Beyond T2 with three-electron density matrices: H₂CNNH₂ with its H1–C–N1–N2 dihedral at 100°, (6e, 6o)

The model geometry is C1, with these bond lengths in Å: C–N1 1.26; N1–N2 1.34; C–H1 1.07; C–H2 1.09; N2–H3 1.02; N2–H4 1.01. Angles: N2–N1–C 121°, H1–C–N1 118°, H2–C–N1 124°, H3–N2–N1 118°, H4–N2–N1 113°. Dihedrals: N2–N1–C–H1 175°, H2–C–N1–N2 −4°, H3–N2–N1–C 17°, H4–N2–N1–C 157°. From there the two halves turn rigidly about C–N1, until the dihedral H1–C–N1–N2 is 100°. H is the Coulomb Hamiltonian of 6 electrons in the 6 natural orbitals of a singlet CASSCF/cc-pVDZ solution, with 9 inner orbitals kept full. This finite model is defined by its integrals in double precision, and its lower bounds say nothing about the continuum.

Orbitals (main atomic weights):
1: σ(C–N1); N1 2p 49%, C 2p 29%
2: σ(N1–N2); N1 2p 44%, N2 2p 41%
3: π(C–N1); N1 2p 48%, C 2p 46%
4: π*(C–N1); C 2p 49%, N1 2p 39%
5: σ*(C–N1, N1–N2); N1 2s 24%, N1 2p 22%, N2 2p 22%
6: σ*(C–N1, N1–N2); N1 2p 40%, C 2p 21%, C 2s 18%

The determinant Φ with occupations |222000⟩ lies at −148.9259 hartree. E is H's lowest singlet eigenvalue, in millihartree (mEh) from there, and −E will be called the correlation energy. How much of the gap that the two-electron conditions leave do the four three-electron conditions close, and which of them matter?

Energy bounds are rounded outwards (lower ones down, upper ones up). The gaps and percentages that follow come from the printed numbers.

⟨H⟩ is linear in the one- and two-electron density matrices (the moments), so its minimum under conditions that every state obeys is a lower bound, here certified in interval arithmetic. The minimizing moments are called the optimum. With annihilators a, occupations n = a†a and their total N, ⟨B†B⟩ ≥ 0 for any linear combination B of monomials aa (D), a†a† (Q) or a†a (G). For aaa (T1) or a†aa (T2), the three-electron terms cancel in ⟨B†B + BB†⟩ ≥ 0. The moments are spin-invariant, and obey the sum rules ⟨X(N − 6)⟩ = ⟨XS_z⟩ = 0 for X = 1 or a†a.

Full CI (175 singlet functions) gives a state Ψ with the leading weights |222000⟩ 0.914, |220200⟩ 0.060, |121101⟩ 0.0040, |121110⟩ 0.0036, |202020⟩ 0.0031, |211101⟩ 0.0021. Ψ proves E ≤ −99.9154 and is numerically exact, so a lower bound's gap to that is its own slack. With two-electron moments alone:
conditions | E ≥ | gap | gap over −E | seconds
DQG | −106.25 | 6.3346 | 6.3% | 0.3
DQG+T1 | −101.286 | 1.3706 | 1.4% | 0.5
DQG+T1+T2 | −100.0860 | 0.1706 | 0.17% | 2.9

T1 and T2 each ask only that a sum of two squares be positive. With three-electron moments as further unknowns, each square can be held positive alone: ⟨B†B⟩ ≥ 0 for B of type aaa (D3) and a†a†a† (Q3), which add up to T1, and a†aa (E3) and a†a†a (F3), which add up to T2. The sum rules, now also with X = a†a†aa, tie the 20 electron triples to the 15 pairs. The unknowns grow from 372 to 3,067, and the new conditions are matrices of these sizes.
operators | size
D3, Q3, spin 1/2 | 70
D3, Q3, spin 3/2 | 20
E3, F3, spin 1/2 | 216
E3, F3, spin 3/2 | 90

Each line below adds some of them to DQG+T1+T2. An eigenvalue is the least value of a condition's mean square over B with coefficients of norm 1, and the last column has those below −10⁻⁵ of the conditions left out, at the optimum found. That optimum is uncertified. Its three-electron moments do not enter ⟨H⟩ and need not be unique, so one violated inequality can sometimes be mended at no cost, even where the whole condition cannot.
added | E ≥ | gap over −E | share of the DQG+T1+T2 gap closed | seconds | eigenvalues
D3 and Q3 | −100.0860 | 0.17% | 0% | 117 | E3 −0.0014, F3 −0.0015
E3 | −99.9334 | 0.018% | 89% | 72 | Q3 −0.00012, F3 −0.00017
F3 | −99.9379 | 0.023% | 87% | 67 | D3 −0.00012, E3 −0.00017
E3 and F3 | −99.9185 | 0.0031% | 98% | 90 | –
all four | −99.9184 | 0.0030% | 98% | 133 | –

With D3 and Q3, the optimum violates F3, for example on orbitals 1 [σ(C–N1)], 2 [σ(N1–N2)] and 5, 6 [σ*(C–N1, N1–N2)]. Take B₁ = a†₅↑a†₆↑a₂↓, B₂ = a†₂↑a†₅↑a₅↓ and B₃ = a†₁↑a†₂↑a₂↓.
rounded mean of | Ψ | optimum
B₁†B₁ = n₂↓(1−n₅↑)(1−n₆↑) = n₂↓ − n₂↓n₅↑ − n₂↓n₆↑ + n₂↓n₅↑n₆↑ | 0.978803 | 0.978570
B₂†B₂ = (1−n₂↑)(1−n₅↑)n₅↓ | 0.002042 | 0.002061
B₃†B₃ = (1−n₁↑)(1−n₂↑)n₂↓ | 0.000252 | 0.000212
B₁†B₂ = −(1−n₅↑)a†₂↑a†₂↓a₆↑a₅↓ | 0.033156 | 0.033250
B₁†B₃ = n₂↓a†₁↑a†₂↑a₆↑a₅↑ | −0.014180 | −0.014326
B₂†B₃ = −(1−n₂↑)a†₁↑a†₅↓a₅↑a₂↓ | −0.000404 | −0.000406
For B = B₁ − 5B₂ + 53B₃, the last column gives ⟨B†B⟩ = 0.978570 + 25×0.002061 + 2809×0.000212 − 10×0.033250 − 106×0.014326 + 530×0.000406 = −0.010273, against 0.117201 in Ψ. T2 lets this pass, because the optimum's ⟨BB†⟩ is about 5.3, which makes up for it. Imposing this 3×3 block alone gains next to nothing.

The optima can be compared with Ψ. In this selection, n with no arrow counts both spins, and S is an orbital's spin.
rounded mean of | Ψ | all four | DQG+T1+T2 | DQG
n₁ | 1.982 | 1.982 | 1.982 | 1.979
n₂ | 1.978 | 1.978 | 1.978 | 1.977
n₃ | 1.865 | 1.865 | 1.865 | 1.853
n₄ | 0.136 | 0.136 | 0.136 | 0.149
n₅ | 0.021 | 0.021 | 0.021 | 0.023
n₆ | 0.017 | 0.017 | 0.017 | 0.020
a†₄↑a†₄↓a₃↓a₃↑ | −0.238 | −0.238 | −0.238 | −0.252
a†₅↑a†₅↓a₂↓a₂↑ | −0.057 | −0.057 | −0.057 | −0.062
a†₅↑a†₅↓a₁↓a₁↑ | −0.035 | −0.035 | −0.035 | −0.049
S₃·S₄ | −0.005 | −0.005 | −0.005 | −0.003
S₁·S₃ | −0.004 | −0.004 | −0.004 | −0.004

So −99.9184 ≤ E ≤ −99.9154. The three-electron conditions divide the gap by about 0.1706/0.0030 = 57, for 46 times the run time.